Three bosons on a ring with a barrier

Three bosons (ħ = m = 1) move in the continuum on a ring of circumference 10, with −5 ≤ x ≤ 5, in the potential v(x) = 0.5χ[−0.25, 0.25], where χ is 1 on its interval and 0 elsewhere. They have the Rydberg-dressed repulsion w(r) = 2/[1 + r⁶] along the chord r = (10/π)|sin(πΔx/10)|. E is the lowest level without flux. What does a flux Φ of half a quantum do?

Bounds, including those on w and one-particle levels, are rounded outwards (lower ones down, upper ones up). Gaps come from the printed numbers.

The lowest one-particle levels are:
Φ | orbital | free wavenumber | energy to first order in v | certified at least
0 | 1 | 0 | 0 + 0.025 | 0.017
0 | 2, 3 | ±(1/5)π | 0.197 + 0.025 ± 0.025 | 0.197, 0.244
0 | 4, 5 | ±(2/5)π | 0.790 + 0.025 ± 0.023 | 0.791, 0.838
½ | 1, 2 | ±(1/10)π | 0.049 + 0.025 ± 0.025 | 0.049, 0.089
Dropping w gives E ≥ 3 × 0.017 = 0.051, and w ≥ w(10/π) ≥ 0.001 for each of three pairs raises that to 0.054.

A preliminary trial state gives E ≤ 0.59. Bazley's inequality w ≥ P[P(w + c)⁻¹P]⁻¹P − c holds for any projection P and shift c > 0. If P keeps the orbital products with energy under the cutoff 0.59 + 3c, all others stay at or above 0.59, and a finite matrix gives the bound. Projected singly, the pairs in the orbitals (1,1,1), even or odd under exchange, would trade means for harmonic means:
pair | number | ⟨w⟩ | 1/⟨1/(w + 0.2)⟩ − 0.2
(1,1) even | 3 | 0.459 | 0.094
First order is about 0.051 + 3 × 0.459 ≈ 1.428. The cutoff 1.19 keeps 17 states and gives 0.440. The best trial state's main configurations in the first eight orbitals have these uncertified weights.
orbitals | energy | in that matrix's lowest state | in the best trial state
(1,1,1) | 3 × 0.017 = 0.051 | 0.7529 | 0.5653
(1,2,2) | 0.017 + 2 × 0.197 = 0.411 | 0.1178 | 0.1314
(1,3,3) | 0.017 + 2 × 0.244 = 0.505 | 0.0668 | 0.0890
(2,3,4) | 0.197 + 0.244 + 0.791 = 1.232 | left out | 0.0574
(1,1,3) | 2 × 0.017 + 0.244 = 0.278 | 0.0564 | 0.0569
(2,2,5) | 2 × 0.197 + 0.838 = 1.232 | left out | 0.0317
(3,3,5) | 2 × 0.244 + 0.838 = 1.326 | left out | 0.0209
all others | – | 0.0061 | 0.0474

Rayleigh–Ritz gives upper bounds, and gaps are relative to w's effect, 0.534.
c | cutoff | states | lower | upper | gap | time
0.2 | 1.19 | 17 | 0.44 | 0.89 | 84% | 40 ms
0.7 | 2.69 | 51 | 0.567 | 0.591 | 4.5% | 40 ms
2 | 6.59 | 167 | 0.5820 | 0.5858 | 0.71% | 60 ms
5 | 15.59 | 581 | 0.58438 | 0.58509 | 0.13% | 0.27 s
10 | 30.59 | 1533 | 0.584860 | 0.584894 | 0.0064% | 2.1 s
At the fixed cutoff 15.59, c = 0.25 gives 0.58044, c = 2.5 gives 0.58385, c = 5 gives 0.58438 and c = 5.5 gives only the omitted states' 15.59 − 3 × 5.5 = −0.91. Altogether 0.584860 ≤ E ≤ 0.584894.

The same method encloses the other state.
state | bound without w | main orbitals and weight | lower | upper | minus E
lowest level at Φ = ½ | 0.147 | (1,2,2), 41% | 0.707098 | 0.707128 | [0.122204, 0.122268]
The flux raises the ground state by between 0.122204 and 0.122268.

Other repulsions give:
w | ground state at Φ = 0 | at Φ = ½ | shift
0.2/[1 + r⁶] | [0.16786, 0.16790] | [0.29233, 0.29238] | [0.12443, 0.12452]
0.5/[1 + r⁶] | [0.28899, 0.28913] | [0.41979, 0.41992] | [0.13066, 0.13093]
1/[1 + r⁶] | [0.42581, 0.42615] | [0.55408, 0.55441] | [0.12793, 0.12860]
3/[1 + r⁶] | [0.67793, 0.67888] | [0.79682, 0.79773] | [0.11794, 0.11980]